Strictly correlated electrons in Mg⁻ 1s² (2s,2p)⁸ (3s,3p)³

In the continuum and atomic units, Mg⁻ is given a spherical model density ρ by Slater's rules, with ζ rounded to two decimals. Each shell's radial distribution is ∝ r²ⁿ exp(−2ζr): 1s² has n = 1, ζ = 12 − 0.3 = 11.7; (2s,2p)⁸ has n = 2, ζ = (12 − 7·0.35 − 2·0.85)/2 → 3.93; (3s,3p)³ has n = 3, ζ = (12 − 2·0.35 − 8·0.85 − 2)/3 → 0.83. Pairs at distance d repel with w = 1/d. V is the least mean repulsion of any plan, a joint distribution of the 13 positions with density ρ.

Bounds on V and on integrals are rounded outwards (lower ones down, upper ones up), and percentages come from the printed numbers unless stated otherwise. The tangent's constant term is rounded down.

Per electron, the shells have
shell | ⟨1/r⟩ | ⟨r⟩ | ⟨r²⟩ | mean 1/d with itself and later shells
1s | 11.7 | 0.128 | 0.0219 | 7.312, 1.945, 0.2767
2sp | 1.97 | 0.636 | 0.486 | 1.428, 0.2765
3sp | 0.277 | 4.22 | 20.3 | 0.2143
The Hartree energy is U = ½∬ρρ/d ≈ 2·7.312 + 16·1.945 + 6·0.2767 + 32·1.428 + 24·0.2765 + 4.5·0.2143 ≈ 100.7. The unrounded terms give 100.6979, which is used below.

A first bound uses only ∫r²ρ ≈ 2·0.0219 + 8·0.486 + 3·20.3 ≈ 64.8. As Σ_{i<j} d² = 13Σ|r_i|² − |Σr_i|², the mean d² of the 78 pairs is at most about (1/6)·64.8 = 10.8, and since w is falling and convex in d², V is at least 78 times w at that d²: V ≥ 23.7.

For a closed-form bound, project each position stereographically to a unit vector X in four dimensions, with r = 0.42 on the equator. Then 1/d = cc′/|X − X′| for c² = 0.84/(0.1764 + r²). By its tangent in |X − X′|² near 1.5², 1/|X − X′| is at least 0.7037 + 0.2963 X·X′. The pair sums are squares of Σc and ΣcX less self-terms, and a mean square is at least the squared mean. With ∫ρc ≥ 15.11, ∫ρc² ≤ 22.83 and |∫ρcX| ≥ 0.98, this gives V ≥ ½[0.7037(15.11² − 22.83) + 0.2963(0.98² − 22.83)] ≥ 69.0.

Upper bounds. The mean number N(r) within r is 1, 2, … at r = 0.113, 0.217, 0.336, 0.429, 0.511, 0.594, 0.686, 0.798, 0.966, 1.56, 3.39, 4.72. Cut ρ into 2600 thin shells of equal weight, deal them into 200 equally likely configurations, optimize each one's angles and rotate it at random. Placing electrons at N(r) = t, 1 + t, 2 + t, … for 0 < t < 1 gives V ≤ 73.816, the zigzag t, 2 − t, 2 + t, 4 − t, 4 + t, … gives 73.308, and annealing the deal gives 73.277 (17 s).

Lower bounds. Suppose w ≥ g = u(r) + u(r′) + Σ_{l≤L} K_l(r, r′) P_l(cos θ) at all radii and mutual angles θ, where each kernel K_l is positive semidefinite. Summed over all pairs and self-pairs, its term is a sum of squared multipole moments, which average at least those of ρ (zero for l > 0). So V ≥ 12∫ρu + ½∬ρρK₀ − ½Σ∫ρK_l(r, r). A semidefinite program finds g in 20 radial splines, and interval arithmetic checks it everywhere, lowering it slightly where needed. Gaps to the best plan are relative to U − V ≈ 27.4:
L | unknowns | V ≥ | gap | time | g at r = r′ = 0.64
0 | 210 | 59.915 | 49% | 8 s | 0.781
1 | 420 | 71.756 | 5.6% | 16 s | 1.097 + 0.443 cos θ
2 | 630 | 73.018 | 0.95% | 22 s | 1.186 + 0.567 cos θ + 0.163 P₂
3 | 840 | 73.178 | 0.36% | 24 s | 1.232 + 0.653 cos θ + 0.257 P₂ + 0.058 P₃
4 | 1050 | 73.179 | 0.36% | 27 s | 1.232 + 0.653 cos θ + 0.257 P₂ + 0.058 P₃
Terms of g under 0.0005 in size are left out.

So 73.179 ≤ V ≤ 73.277, and rounding outwards, −27.519 ≤ V − U ≤ −27.420. What follows is uncertified. In the best plan, multipole fluctuations account for 4% of the unrounded gap (l = 0), 4% (l = 1), 9% (l = 2) and 13% (l = 3). The rest is any other l, w − g on the plan's pairs, and discretization. The point-charge-plus-continuum model of V − U, −1.451∫ρ^(4/3) + 0.005317∫|∇ρ|²/ρ^(4/3) ≈ −29.426 + 2.086 = −27.340, is too shallow, missing that bracket by 0.29% of U − V.

The bound's derivative approximates the Kantorovich potential v = δV/δρ; a trap −v would balance the repulsion. The last three columns are averages over the best plan, for an electron at r and for the count within r:
r | N(r) | ρ | v − v(6.8) | r² × outward force | distance to nearest neighbour | count's variance
0.047 | 0.20 | 341 | 23.2 | 0.04 | 0.24 | 0.2
0.081 | 0.59 | 156 | 22.5 | 0.16 | 0.22 | 0.2
0.21 | 1.95 | 14 | 18.9 | 1.21 | 0.25 | 0.3
0.36 | 3.24 | 6.3 | 15.3 | 2.60 | 0.36 | 0.3
0.47 | 4.49 | 4.4 | 13.4 | 3.56 | 0.47 | 0.4
0.58 | 5.83 | 2.8 | 11.7 | 4.53 | 0.53 | 0.4
0.7 | 7.14 | 1.6 | 10.3 | 5.42 | 0.59 | 0.6
0.87 | 8.50 | 0.65 | 8.63 | 6.46 | 0.73 | 0.4
1.3 | 9.82 | 0.053 | 5.89 | 8.06 | 1.1 | 0.2
3.5 | 11.09 | 0.0052 | 1.49 | 10.25 | 3.1 | 0.3
5.5 | 12.41 | 0.0011 | 0.387 | 11.09 | 4.9 | 0.2
6.8 | 12.80 | 0.00031 | 0 | 11.36 | 6.2 | 0.2

How closely the rounded series for g follow w at r = r′ = 0.64 (rounded and not yet lowered, they can slightly exceed it):
θ | w | L = 1 | L = 2 | L = 4
15° | 5.985 | 1.525 | 1.880 | 2.141
30° | 3.019 | 1.481 | 1.779 | 1.977
45° | 2.042 | 1.410 | 1.628 | 1.748
60° | 1.563 | 1.319 | 1.449 | 1.501
75° | 1.283 | 1.212 | 1.268 | 1.278
90° | 1.105 | 1.097 | 1.105 | 1.104
105° | 0.985 | 0.982 | 0.974 | 0.980
120° | 0.902 | 0.876 | 0.882 | 0.899
150° | 0.809 | 0.713 | 0.797 | 0.808
180° | 0.781 | 0.654 | 0.782 | 0.778

Each program's dual is a relaxed pair distribution. In any plan 13 + 2⟨Σ_{i<j} P_l(cos θ)⟩ is a mean square, but these distributions need to keep it nonnegative only for l ≤ L:
l | L = 1 | L = 2 | L = 4 | plan
1 | 0.3 | 0.1 | 0.1 | 0.1
2 | −53 | 1.5 | 2.1 | 3
3 | 26 | −27 | 7 | 7
4 | 55 | 53 | 31 | 28
5 | −0.6 | −8 | 16 | 13
6 | −11 | 36 | 17 | 12